Bottom of the lowest band, from local energies, in a tetragonal lattice with space group P4₂/nmc

A particle in the infinite continuum has H = −∇² + V, where

V = −0.6 C₁ − 0.6 C₂
C₁ = sin x sin z − sin y sin z
C₂ = sin x sin 2z + sin y sin 2z

The coordinates are the phases bᵢ·r of the cell's reciprocal basis, so ∇² = ∂x² + ∂y² + 0.75∂z², with energies in units of ħ²b₁²/2m. Reciprocal vectors G = (h, j, l) have integer entries, and |G|² = h² + j² + 0.75l². Bound the least energy E₀, which is measured from V's mean.

Bounds are rounded outwards (lower ones down, upper ones up). Percentages come from the printed numbers.

Term by term V ≥ −(0.6×2 + 0.6×2) = −2.4, and subdividing the cell proves V ≥ v = −1.21. To improve on E₀ ≥ −1.21, write H = (∇ + ∇S)†·(∇ + ∇S) + ε, with S real and periodic. Here ε = V + ∇²S − |∇S|² is the local energy of exp(−S). The first term is nonnegative and annihilates exp(−S), so min ε ≤ E₀ ≤ max ε (Barta).

Build S from C₁ and C₂. Each symmetrized wave C below has −∇²C = tC, so its coefficient in ∇Cᵢ·∇Cⱼ is that in CᵢCⱼ times (tᵢ + tⱼ − t)/2.

wave | t | size at most
C₁ | 1.75 | 2
C₂ | 4 | 2
C₃ = sin x sin y | 2 | 1
C₄ = cos 2z | 3 | 1
C₅ = cos 2x + cos 2y | 4 | 2
C₆ = cos 2x cos z − cos 2y cos z | 4.75 | 2
C₇ = sin x sin y cos 2z | 5 | 1
C₈ = cos 2x cos 2z + cos 2y cos 2z | 7 | 2
C₉ = cos 2x cos 3z − cos 2y cos 3z | 10.75 | 2
C₁₀ = cos 4z | 12 | 1
C₁₁ = sin x sin y cos 4z | 14 | 1
C₁₂ = cos 2x cos 4z + cos 2y cos 4z | 16 | 2

C₁² = 1/2 − C₃ − (1/2) C₄ − (1/4) C₅ + C₇ + (1/4) C₈, so |∇C₁|² = 7/8 − (3/4) C₃ − (1/8) C₄ + (1/16) C₅ − (3/4) C₇ − (7/16) C₈
C₁C₂ = −(1/4) C₆ + (1/4) C₉, so ∇C₁·∇C₂ = −(1/8) C₆ − (5/8) C₉
C₂² = 1/2 + C₃ − (1/4) C₅ − (1/2) C₁₀ − C₁₁ + (1/4) C₁₂, so |∇C₂|² = 2 + 3 C₃ − (1/2) C₅ + C₁₀ + 3 C₁₁ − C₁₂

For S = s₁C₁ + s₂C₂, ε has mean −0.875 s₁² − 2 s₂², and its terms include C₁ times −0.6 − 1.75 s₁ and C₂ times −0.6 − 4 s₂.

The coefficients −12/35 and −0.15 would make ∇²S cancel V. Tuned for a term-by-term estimate, S = −0.34 C₁ − 0.15 C₂ gives
ε = −0.14615 − 0.005 C₁ + 0.0192 C₃ + 0.01445 C₄ + 0.004025 C₅ + 0.01275 C₆ + 0.0867 C₇ + 0.050575 C₈ + 0.06375 C₉ − 0.0225 C₁₀ − 0.0675 C₁₁ + 0.0225 C₁₂.
The waves add up to at most 0.5276 in size, so E₀ ≥ −0.674.

Tuned for the true minimum, S = −0.29 C₁ − 0.13 C₂ gives
ε = −0.1073875 − 0.0925 C₁ − 0.08 C₂ + 0.012375 C₃ + 0.0105125 C₄ + 0.00319375 C₅ + 0.009425 C₆ + 0.063075 C₇ + 0.03679375 C₈ + 0.047125 C₉ − 0.0169 C₁₀ − 0.0507 C₁₁ + 0.0169 C₁₂.
At (π/2, 3π/2, 0), ε ≈ −0.252, and subdivision proves −0.287 ≤ ε ≤ 0.19 everywhere.

Since min ε is concave in S, it can be maximized numerically, and then proved by subdivision. The listed waves join S in order of their terms' sizes in the last ε above. The shortfall is measured from the upper end of −0.14466 ≤ E₀ ≤ −0.14465, which Ritz's method and a Schur complement give in 650 fully symmetric functions (the ground state is positive, so it has that symmetry).

waves in S | rounded coefficients of C₁, C₂ | E₀ ≥ | relative shortfall | time
C₁ and C₂ | −0.28, −0.13 | −0.287 | 98% | 69 ms
+ C₈, C₉ | −0.29, −0.13 | −0.263 | 82% | 0.2 s
+ C₇, C₁₁, C₁₂ | −0.33, −0.14 | −0.186 | 29% | 3.5 s
+ C₃, C₄, C₅, C₆, C₁₀ | −0.33, −0.15 | −0.161 | 11% | 0.9 s
+ 12 more from the previous row's ε | −0.34, −0.15 | −0.1483 | 2.5% | 1.2 s

Second-order perturbation theory gives −0.6²×(1/2)/1.75 − 0.6²×(1/2)/4 ≈ −0.1479, which is provably too low, by about 2.2% of |E₀|.

Scale V by λ, and compare the first row's bound and relative shortfall with those of the Schur complement on the 6 functions of least t, which lowers λV among the rest to a floor proved afresh for each λ. Barta's bounds use the unrounded coefficients.

λ | E₀ at most | floor of λV | rounded coefficients in S | Barta | Schur
0.25 | −0.00922819 | −0.301 | −0.084, −0.037 | −0.02162 (134%) | −0.00922869 (0.0054%)
1 | −0.14465 | −1.21 | −0.28, −0.13 | −0.287 (98%) | −0.14518 (0.37%)
4 | −1.82 | −4.81 | −0.74, −0.33 | −2.39 (31%) | −2.12 (16%)
16 | −12.6 | −19.3 | −1.6, −0.72 | −13.7 (8.7%) | −18.1 (44%)

Barta's bound is the higher only at λ = 16.